A characteristic polynomial for the quantum dimer model on an open ladder of four rungs

The bonds ⟨ij⟩ are 1–2, 1–3, 2–4, 3–4, 3–5, 4–6, 5–6, 5–7, 6–8, 7–8. The states are the coverings of all sites by disjoint bonds. Each way of re-pairing two dimers has amplitude −t, and adds v to the energy of the covering that allows it. Enclose the lowest eigenvalue E₀ for
  (a) t = 1; v = −2
  (b) t = 2; v = 1

Bounds are rounded outwards (lower ones down, upper ones up). Percentages come from the rounded numbers as printed.

(a) No off-diagonal element is positive, so by Perron–Frobenius some ground state is nonnegative and has every symmetry. Up to the site permutations (1 2)(3 4)(5 6)(7 8) and (1 7)(2 8)(3 5)(4 6), the amplitudes (with their weights) are ψ₁ on [1–2 3–4 5–6 7–8] (1), ψ₂ on [1–2 3–4 5–7 6–8] (2), ψ₃ on [1–2 3–5 4–6 7–8] (1), ψ₄ on [1–3 2–4 5–7 6–8] (1). The weight w counts the configurations that share an amplitude. H is symmetric for the squared norm Σ wψ², and ⟨H⟩ = Σ wψ(Hψ)/Σ wψ². On the amplitudes, H acts as
  (Hψ)₁ = −6ψ₁ − 2ψ₂ − ψ₃
  (Hψ)₂ = −ψ₁ − 4ψ₂ − ψ₄
  (Hψ)₃ = −ψ₁ − 2ψ₃
  (Hψ)₄ = −2ψ₂ − 4ψ₄
The sums of the principal minors, size by size, are −6 − 4 − 2 − 4 = −16; 22 + 11 + 24 + 8 + 14 + 8 = 87; −40 − 76 − 44 − 28 = −188; 138. So q(x) = det(x − H) = x⁴ + 16x³ + 87x² + 188x + 138.

Expand about a whole number just below the spectrum: q(−8 + u) = u⁴ − 16u³ + 87u² − 180u + 106. The roots u are real because H is Hermitian, and positive because the signs alternate. With cₖ the coefficient of uᵏ, Σ 1/u = −c₁/c₀ and Σ 1/u² = (c₁² − 2c₀c₂)/c₀², and each sum exceeds the term of the lowest root. Σ 1/u = 90/53 gives E₀ ≥ −7.4112 (Newton's step), and Σ 1/u² = (180² − 2·106·87)/106² gives E₀ ≥ −8 + 106/√13956 ≥ −7.1028. The quotient of the sums is a weighted mean of the roots, so E₀ ≤ −8 + 180·106/13956 ≤ −6.6328. The trial state ψ = (10, 4, 2, 3) has Hψ = (−70, −29, −14, −20) and ⟨H⟩ = (−700 − 232 − 28 − 60)/(100 + 32 + 4 + 9) = −204/29 ≤ −7.0344.

Hence −7.1028 ≤ E₀ ≤ −7.0344, a gap of 6.6% of the trial energy's depth below the best unsymmetrized configuration (at −6). Numerically (uncertified) E₀ ≈ −7.0386, so the lower bound has 94% of the slack.

(b) Now
  (Hψ)₁ = 3ψ₁ − 4ψ₂ − 2ψ₃
  (Hψ)₂ = −2ψ₁ + 2ψ₂ − 2ψ₄
  (Hψ)₃ = −2ψ₁ + ψ₃
  (Hψ)₄ = −4ψ₂ + 2ψ₄
The minors add to 3 + 2 + 1 + 2 = 8; −2 − 1 + 6 + 2 − 4 + 2 = 3; −10 − 28 − 2 − 4 = −44; −12. So q(x) = x⁴ − 8x³ + 3x² + 44x − 12.

Now q(−3 + u) = u⁴ − 20u³ + 129u² − 298u + 180. Σ 1/u = 149/90 gives E₀ ≥ −2.3960, and Σ 1/u² = (298² − 2·180·129)/180² gives E₀ ≥ −3 + 180/√42364 ≥ −2.1255. Their quotient gives E₀ ≤ −3 + 298·180/42364 ≤ −1.7338. The trial state ψ = (3, 3, 2, 3) has Hψ = (−7, −6, −4, −6) and ⟨H⟩ = (−21 − 36 − 8 − 18)/(9 + 18 + 4 + 9) = −2.075.

Hence −2.1255 ≤ E₀ ≤ −2.075, a gap of 1.6% of the trial energy's depth below the best unsymmetrized configuration (at 1). Numerically E₀ ≈ −2.0784, so the lower bound has 93% of the slack.